Rydberg blockade on a 7-site fragment of the body-centred cubic lattice, at detuning Δ = 2

Among 7 atoms, the blockaded pairs are 1–2, 1–3, 2–6, 2–7, 3–6, 3–7, 4–7, 5–7. No such pair may be doubly excited. In units of half the Rabi frequency, H = −Σ σˣᵢ − Δk on the allowed configurations, where k counts excited atoms and Δ = 2. Bound the lowest energy E₀.

Bounds, including those on Hψ/ψ, ⟨k⟩ and the cliques' levels, are rounded outwards (lower ones down, upper ones up). Widths come from the printed bounds.

Keeping the blockade only inside the cliques {1,3}, {2,6}, {4,7}, {5} enlarges the space, which can only lower the energy. Each clique is then a superatom whose drive grows as √size, with lowest level −(2 + √(4 + 4×2))/2 > −2.733 and −(2 + √(4 + 4×1))/2 > −2.415, so E₀ ≥ −3×2.733 − 2.415 = −10.614.

Off-diagonal elements are ≤ 0, so E₀ ≥ min Hψ/ψ for any ψ > 0 (Barta). The N(k) configurations with k excitations leave at most F(k) atoms free to be excited. Take ψ = 1.37ᵏ. Then Hψ/ψ (last column) is lowest for an excited set that leaves the most free:
k | N | such a set | its free atoms | F | −k/1.37 − 2k − 1.37F ≥
0 | 1 | {} | {1…7} | 7 | −9.59
1 | 7 | {4} | {1,2,3,5,6} | 5 | −9.58
2 | 13 | {4,5} | {1,2,3,6} | 4 | −10.94
3 | 9 | {1,4,5} | {6} | 1 | −9.56
4 | 2 | {1,4,5,6} | {} | 0 | −10.92
So this ψ gives E₀ ≥ −10.94. From above, ψ = 2.4ᵏ weights the rows by N×5.76ᵏ ≈ 1, 40.3, 431, 1720, 2202. The unrounded weights give ⟨k⟩ ≥ 3.383, so E₀ ≤ −(2 + 2/2.4)⟨k⟩ ≤ −9.58.

Now let ψ be any function of k. Barta gives E₀ ≥ −10.24 if every ratio r(k) = ψ(k+1)/ψ(k) has F(k)r(k) ≤ 10.24 − 2k − k/r(k−1). Rounding each down:
  r(0) = 10.24/7 → 1.462
  r(1) = (10.24 − 2 − 1/1.462)/5 → 1.511
  r(2) = (10.24 − 4 − 2/1.511)/4 → 1.229
  r(3) = (10.24 − 6 − 3/1.229)/1 → 1.798
and finally 10.24 − 8 − 4/1.798 ≈ 0.015 ≥ 0. This is a tridiagonal eigenproblem with squared off-diagonals (k+1)F(k) = 7, 10, 12, 4. Rayleigh's upper bound replaces F(k) by its mean (k+1)N(k+1)/N(k), giving 7, 2²×13/7 ≈ 7.43, 3²×9/13 ≈ 6.23, 4²×2/9 ≈ 3.56.

Or each excited atom brings its own factor:
atoms | neighbours | factor | true occupation ≈
4, 5 | 4: {7} | 2.27 | 0.85
1, 6 | 1: {2,3} | 1.37 | 0.42
2, 3 | 2: {1,6,7} | 1.37 | 0.39
7 | 7: {2,3,4,5} | 0.35 | 0.002
Of the 32 configurations, none is worse than the first of these three:
  none excited, all free: −4×1.37 − 2×2.27 − 0.35 ≥ −10.370
  {4,5} excited, {1,2,3,6} free: −4 − 2/2.27 − 4×1.37 ≥ −10.362
  {1,6} excited, {4,5,7} free: −4 − 2/1.37 − 2×2.27 − 0.35 ≥ −10.350
So E₀ ≥ −10.370, against −10.94 with one factor.

Barta's and Rayleigh's bounds, each optimized separately, with parameters counted after symmetry and widths relative to the 1.77177 that driving provably gains below −8:
  ψ(k), from the two tridiagonal eigenvalues (4 parameters): [−10.2344, −9.6003], 36%
  a factor per excited atom (4 parameters): [−10.3462, −9.7302], 35%
  × a function of k (7 parameters): [−10.2151, −9.7384], 27%
  × a factor per free atom (10 parameters): [−9.7786, −9.7717], 0.39%
  × second-neighbour pair factors (14 parameters): [−9.77263, −9.77177], 0.049%
  eigenvector (all 32 configurations): [−9.77178, −9.77177]

Eigenvectors also give E₀ ≥ −8.9583 at Δ = 1.75 and −10.6135 at 2.25. By concavity in Δ, the ground state's ⟨k⟩ lies between 4(9.77177 − 8.9583) = 3.25388 and 4(10.6135 − 9.77177) = 3.36692. So a measurement finds one of the 2 maximum independent sets with probability ≥ ⟨k⟩ − 3 ≥ 0.25388 (numerically 0.48).